Two qubits with antisymmetric exchange, and two modes with transverse and longitudinal coupling

With Pauli matrices X, Y, Z and untruncated oscillators a and b, in units of a's quantum,
H = 0.5Z₁ + Z₂ + X₁Z₂ − Z₁X₂ + a†a + b†b + 0.6(X₁ + X₂)(a + a†) + 0.4Z₁(b + b†).
Bound the ground energy E from below, by sums of squares and by constraints on the ground state's moments.

Bounds are rounded outwards (lower ones down, upper ones up). Gaps and percentages come from the printed numbers, unless stated otherwise.

H is real. A Ritz state with up to 12 quanta gives E ≤ −2.91651514, which is S ≈ 0.384 below the uncoupled level at −2.5322. Dropping the squares A†A with A = 0.6(X₁ + X₂) + a and A†A with A = 0.4Z₁ + b leaves −0.88 + 0.5Z₁ + Z₂ − 0.72X₁X₂ + X₁Z₂ − Z₁X₂, so E ≥ −3.5127, a gap of 1.6 S.

Any other squares A†A may be dropped too, if what remains acts on the qubits alone. Letting A combine a, a†, b, b† and qubit operators of the same symmetry gives −2.9680, closing 91% of that gap. Further terms in A, the best pair first, with the runners-up in brackets:
Z₁Z₂a and Z₁Z₂a†: −2.9396, 96% closed (in their place, the pair with Z₁a would reach about −2.9398 and that with X₁X₂a −2.9408).
X₂a and X₂a†: −2.9306, 98% closed (in their place, the pair with iZ₁Y₂a would reach about −2.9312 and that with X₁Z₂b −2.9314).
X₁Z₂b and X₁Z₂b†: −2.9234, 99% closed (in their place, the pair with Y₁Y₂b would reach about −2.9243 and that with iY₁b −2.9244).
X₁X₂a and X₁X₂a†: −2.9208, 99% closed (in their place, the pair with iY₁Z₂b would reach about −2.9221 and that with Z₁X₂a −2.9222).

Pruned and rounded, such a certificate is H = R + Σ Qᵢⱼvᵢ†vⱼ, with Q positive semidefinite and given by its lower triangle:
v = (X₁, Z₁, X₂, iY₂, iX₁Y₂, iY₁X₂, Y₁Y₂, iY₁Z₂, a, a†, b),
Q = [0.365; −0.004, 0.173; 0.38, −0.047, 0.58; −0.129, 0.022, −0.221, 0.089; −0.154, 0.026, −0.263, 0.103, 0.125; 0.176, −0.03, 0.301, −0.118, −0.141, 0.163; 0.006, −0.014, 0.067, −0.031, −0.037, 0.042, 0.022; 0.083, −0.014, 0.142, −0.056, −0.066, 0.076, 0.02, 0.038; 0.506, 0.034, 0.362, −0.1, −0.119, 0.136, −0.049, 0.064, 0.865; 0.094, −0.034, 0.238, −0.1, −0.119, 0.136, 0.049, 0.064, 0, 0.135; 0, 0.4, 0, 0, 0, 0, 0, 0, 0, 0, 1].
Expanding reproduces H's terms with oscillators, for example:
X₁a: 0.506 + 0.094 = 0.6
X₂a: 0.362 + 0.238 = 0.6
Z₁b: 0.4
a†a: 0.865 + 0.135 = 1
b†b: 1
Z₁a: 0.034 − 0.034 = 0
iY₂a: 0.1 − 0.1 = 0
iX₁Y₂a: 0.119 − 0.119 = 0
iY₁X₂a: −0.136 + 0.136 = 0
Y₁Y₂a: −0.049 + 0.049 = 0
What remains is R = −1.69 − 0.206X₁ + 0.574Z₁ + 0.04X₂ + 0.474Z₂ − 0.7X₁X₂ + 0.502X₁Z₂ − 0.232Y₁Y₂ − 0.686Z₁X₂ + 0.448Z₁Z₂, whose lowest eigenvalue gives E ≥ −3.093. This short version closes 70% of the first gap.

Allowing every A that is linear in the oscillators is the same as minimizing ⟨H⟩ over moments of degree 2 with all ⟨A†A⟩ ≥ 0, and gives −2.91678. An eigenstate also has ⟨[H, O]⟩ = 0, which that optimum violates. Of the most violated cases, these four gain most, with shares from unrounded bounds:
[H, X₂a²] = −1.2a − 1.2X₁X₂a − 2X₂a² + 2iY₂a² + 2iX₁Y₂a² has the mean −0.0079. Imposed alone, it closes 1.7% of what is left.
[H, Z₂a] = −0.6iY₂ − 0.6X₁Z₂ − Z₂a + 2iZ₁Y₂a − 1.2i(Y₂a² + Y₂a†a) has the mean 0.0029. Imposed alone, it closes 1.5% of what is left.
[H, Z₁a] = −0.6iY₁ − 0.6Z₁X₂ − Z₁a − 2iY₁Z₂a − 1.2i(Y₁a² + Y₁a†a) has the mean 0.0032. Imposed alone, it closes 1.3% of what is left.
[H, X₂ab] = −0.6b − 0.4Z₁X₂a − 0.6X₁X₂b − 2X₂ab + 2iY₂ab + 2iX₁Y₂ab has the mean −0.0030. Imposed alone, it closes under 1% of what is left.
A ground state has ⟨O†[H, O]⟩ ≥ 0 as well, since O cannot lower its energy. The cases that limit the fourth moments are
O = a²: ⟨1.2(X₁a†²a + X₂a†²a) + 2a†²a²⟩ ≤ 0.
O = ab: ⟨0.4Z₁a†b†a + 0.6(X₁a†b†b + X₂a†b†b) + 2a†b†ab⟩ ≤ 0.
O = b²: ⟨0.8Z₁b†²b + 2b†²b²⟩ ≤ 0.

In the table O runs over the products whose commutator fits the degree, and ⟨Oᵢ†[H, Oⱼ]⟩ is a positive matrix.
constraints | moments | lower bound | gap/S | time
degree 2: squares | 125 | −2.91678 | 6.9e-4 | 20 ms
and [H, O] | 125 | −2.916605 | 2.3e-4 | 20 ms
and O†[H, O] | 125 | −2.916605 | 2.3e-4 | 40 ms
degree 4: squares alone | 571 | −2.91678 | 6.9e-4 | 0.4 s
and O†[H, O] for O = a², ab, b² | 571 | −2.916549 | 8.8e-5 | 0.4 s
and [H, O] | 571 | −2.9165203 | 1.3e-5 | 0.6 s
and O†[H, O] | 571 | −2.91651515* | 2.6e-8 | 2 s
*Proved, but the solver was too inaccurate to tell whether these constraints give more.
Squares of degree 4 alone gain nothing, as their quartic terms cannot cancel. The solver's residuals are bounded with the ground state's ‖aᵏψ‖ ≤ 1.2ᵏ and ‖bᵏψ‖ ≤ 0.4ᵏ, which follow from taking those powers for O. Maximizing ⟨H⟩ under the last row's constraints gives E ≤ −2.9165151 with no trial state.

With ⟨H⟩ held below the Ritz bound, the sixth row encloses these moments of the equal mixture of ground states:
moment | first row's optimum (uncertified) | proved
⟨Z₁⟩ | −0.263 | [−0.2633, −0.2631]
⟨Z₂⟩ | −0.733 | [−0.7332, −0.7330]
⟨X₁Z₂⟩ | −0.825 | [−0.8255, −0.8253]
⟨Z₁X₂⟩ | 0.540 | [0.5402, 0.5404]
⟨X₁a⟩ | −0.480 | [−0.4791, −0.4789]
⟨X₂a⟩ | −0.291 | [−0.2900, −0.2898]
⟨Z₁b⟩ | −0.146 | [−0.1459, −0.1457]
⟨a²⟩ | 0.463 | [0.4612, 0.4615]
⟨a†a⟩ | 0.324 | [0.3222, 0.3225]